Torsional levels of 1-acetylimidazole

Let φ be the O–C–N–C(also bonded to H and N) dihedral angle of 1-acetylimidazole (SMILES CC(=O)n1ccnc1). In cm⁻¹, on 2π-periodic functions,

H = −F d²/dφ² + V, F = 0.659, V = 1767 + 65 cos φ − 1729 cos 2φ + 36 cos 3φ + 63 cos 4φ.

V was fitted to MP2/def2-TZVP energies along a relaxed scan (rms error 7 cm⁻¹), and F to the inverse reduced moment of inertia; the rounded numbers define H. Let E₀ < E₁ < … be the levels whose states are even in φ. Bound the ground level E₀ and the spacings above it, and find what they prove about the shape of 1-acetylimidazole. All claims are about this model, not about experiment.

Bounds, including derived ones, the tabulated min U and any figure marked "at least", are rounded outwards (lower ones down, upper ones up). Percentages come from the printed numbers.

Between 0° and 180°, V peaks at 90° (3559.1). The well at 0° has V = 202.0000 and V″ = 5519.000, so its harmonic quantum is √(2·0.659·5519.000) = 85.2880 and its harmonic ground level 244.6440. The well at 180° has V = 0.0000 and V″ = 6297.000, so its harmonic quantum is √(2·0.659·6297.000) = 91.1013 and its harmonic ground level 45.5507.

For any S(φ), Barta's inequality with exp S gives E₀ ≥ min U, where U = V − 0.659(S″ + S′²). A cosine series S makes U a polynomial in cos φ, whose minimum is checked by Sturm's theorem.

S = −68.94 cos φ gives U ≈ 200.9776 + 19.5685 cos φ − 162.9776 cos 2φ + 36.0000 cos 3φ + 63.0000 cos 4φ, with the minima 103 at 33° and 45.4091 at 175°.

S = −69.9 cos φ − 0.24 cos 2φ gives a U with the minima 45.4399 at 40° and 45.4136 at 175°.

S = −70.7845821 cos φ + 0.70537206 cos 2φ + 0.51460527 cos 3φ gives a U with the minima 160 at 0°, 45.454277 at 172° and 45.454276 at 180°.

cosines in S | best min U found | distance to the upper bound 45.454282, relative to the zero-point energy 45.5 | time
1 | 45.409 | 0.10% | 80 ms
2 | 45.413 | 0.091% | 90 ms
3 | 45.454276 | 1.3×10⁻⁵% | 200 ms

Excited levels need another argument. Keep cos mφ for m ≤ M. Within the omitted waves H ≥ 0.659m², and only the first 4 of them couple back, so a finite matrix bounds every level from below. That floor passes E₂ only from m ≈ √(244.6/0.659) = 19.3. The upper ends are Ritz values, and the results after this table use M = 50. Rows that would repeat the one above are left out.

M | E₀ | E₂ | time
10 | [−369, 71] | [93, 537] | 9 ms
20 | [−163, 46] | [46, 245] | 20 ms
30 | [45.4519, 45.4546] | [227, 245] | 30 ms
40 | [45.454281, 45.454282] | [244.578274, 244.578275] | 40 ms

In this table Barta's bound with 3 cosines is passed at M = 40. The lowest harmonic level, 45.5507, is too high by at least 0.096.

With E₁ in [226.4813, 226.4814], the spacing E₁ − E₀ is 181.02 to 181.03. The same truncation works in the other sector, where the bounds are subtracted before rounding. Among sin mφ, the lowest level is 90.712 to 90.713 above E₀. E₀ is about 3513.6 below the lowest peak, at 90°.

Which levels belong to the well at 0°? A Ritz vector's residual, over the certified distance to the neighbouring levels, bounds the error in any probability (Davis–Kahan), here by 3×10⁻⁵. The weights from 0° to 90°, with its symmetric images, are:

level | energy | weight
E₀ | [45.454281, 45.454282] | ≤ 0.001
E₁ | [226.4813, 226.4814] | ≤ 0.001
E₂ | [244.578274, 244.578275] | ≥ 0.999

So E₂ is the first of these levels to lie mostly in that range, and it is below the well's rim, 3559.1. That conformer of 1-acetylimidazole is 199.12 to 199.13 cm⁻¹ above the ground level. Against the well at 180°, the minima alone would say 202.00, and the harmonic levels 199.09.

Gaps and ratios use the printed bounds unless stated. Intermediate decimals and uncertified values are each rounded from full precision, but the harmonic levels and the differences between wells use the printed ones.